A Landau-level droplet of seven spin-polarized fermions at L = 32 with inverse-square repulsion: bounds from smaller clusters

Seven spin-polarized fermions in the plane are restricted to one Landau level, with orbitals of angular momentum 0, 1, 2, … and total angular momentum L = 32, which leaves 49 states. A pair of relative angular momentum m (odd) has the energy V_m = 1/m, which is 1/r² in the lowest level, scaled. Bound the least interaction energy E.

Bounds are rounded outwards (lower ones down, upper ones up), the certificate's constant down, and the first term of each S(x) up. Gaps come from the printed numbers.

The energy is Σ V_m n_m, where n_m ≥ 0 is the mean number of pairs with that m, so conditions on the n_m bound it from below. The m of the 21 pairs sum to 7/2 times the part of L that isn't in the centre of mass, so Σ m n_m ≤ 7·32/2 = 112, a mean m ≤ 16/3. The optimum, on the convex hull of V_m, is n₅ = 17.5 and n₇ = 3.5, with V₅ = 0.2 and V₇ = 1/7, so E ≥ 17.5·0.2 + 3.5·(1/7) → 4.00.

The guiding-centre structure factor at wave number √x is a mean square. Averaged over directions, that says S(x) = 3.5 exp(x/2) + Σ n_m L_m(x) ≥ 0, with Laguerre's L_m. With the first term rounded up, that optimum has S(0.6) ≈ 4.73 + 17.5·(−0.534) + 3.5·(−0.504) ≈ −6.4. Imposing it at 19 points up to x = 5 gives 6.24, at n₁ ≈ 1.30, n₃ ≈ 12.85, n₉ ≈ 1.57 and n₁₁ ≈ 5.28 (rounded afterwards). The rounded certificate is V_m ≥ 0.9196 − 0.0812 m + 0.677 L_m(0.7) + 0.083 L_m(1.5) for m = 1, 3, …, 31, so E ≥ 21·0.9196 − 0.0812·112 − 0.677·4.97 − 0.083·7.41 ≥ 6.23. The unrounded certificate, which isn't printed, proves the stronger 6.24.

Clusters give another bound. Let e_k(M) be the least energy of k particles with angular momentum M. Any k of the seven have the same energy per pair as the whole, and a mean internal M ≤ 32(k − 1)/6, so the lower convex hull of e_k over all M ≤ 32 bounds that energy. Only M near the mean are listed, but the hull also takes in the others, bounded by diagonalization or by the hull for k − 1.
k = 3, mean M ≤ 32/3: for M = 6 to 15, e₃ ≥ 1.3, 1.3, 1.3, 0.7543, 0.7543, 0.7236, 0.55, 0.55, 0.5452, 0.4305. The hull rests on M = 9 and 12, so E ≥ (21/3)·[(4/9)·0.7543 + (5/9)·0.55] ≥ 4.48.
k = 4, mean M ≤ 16: for M = 11 to 21, e₄ ≥ 2.7362, 2.4621, 2.4107, 1.817, 1.817, 1.7725, 1.7541, 1.2795, 1.2795, 1.2419, 1.1829. The hull rests on M = 14 and 18, so E ≥ (21/6)·[(1/2)·1.817 + (1/2)·1.2795] ≥ 5.41.
k = 5, mean M ≤ 64/3: for M = 17 to 26, e₅ ≥ 4.2936, 3.7861, 3.7861, 3.3085, 3.3085, 2.9873, 2.9873, 2.9278, 2.4497, 2.4497. The hull rests on M = 20 and 25, so E ≥ (21/10)·[(11/15)·3.3085 + (4/15)·2.4497] ≥ 6.46.
k = 6, mean M ≤ 80/3: for M = 22 to 31, e₆ ≥ 6.5727, 6.2664, 5.9419, 5.4401, 5.4401, 5.1243, 5.1243, 4.8282, 4.3643, 4.3643. The hull rests on M = 25 and 30, so E ≥ (21/15)·[(2/3)·5.4401 + (1/3)·4.3643] ≥ 7.11.

From above, the best single configuration, in the orbitals 0, 2, 4, 5, 6, 7, 8, has n₁, n₃, …, n₁₅ ≈ 5.41, 4.86, 3.17, 2.38, 2.06, 1.71, 1.02, 0.39 and, from all its unrounded n_m, E ≤ 8.49. Diagonalization gives 4.51, 5.20, 3.69, 2.70, 1.99, 1.36, 0.92, 0.48 and E ≤ 7.83.
bound | largest matrix | E ≥ | gap/7.83 | time
pairs | 1 | 4.00 | 49% | –
pairs and S(x) | 1 | 6.24 | 20% | 5 ms
k = 3 | 19 | 4.48 | 43% | 20 ms
k = 4 | 54 | 5.41 | 31% | 20 ms
k = 5 | 255 | 6.46 | 17% | 70 ms
k = 6 | 163 | 7.11 | 9.2% | 40 ms

For L = 29 to 34, the best of these methods, rerun at each L, put E in [7.94, 8.84], [7.61, 8.55], [7.36, 8.07], [7.11, 7.83], [6.86, 7.39], [6.61, 7.39].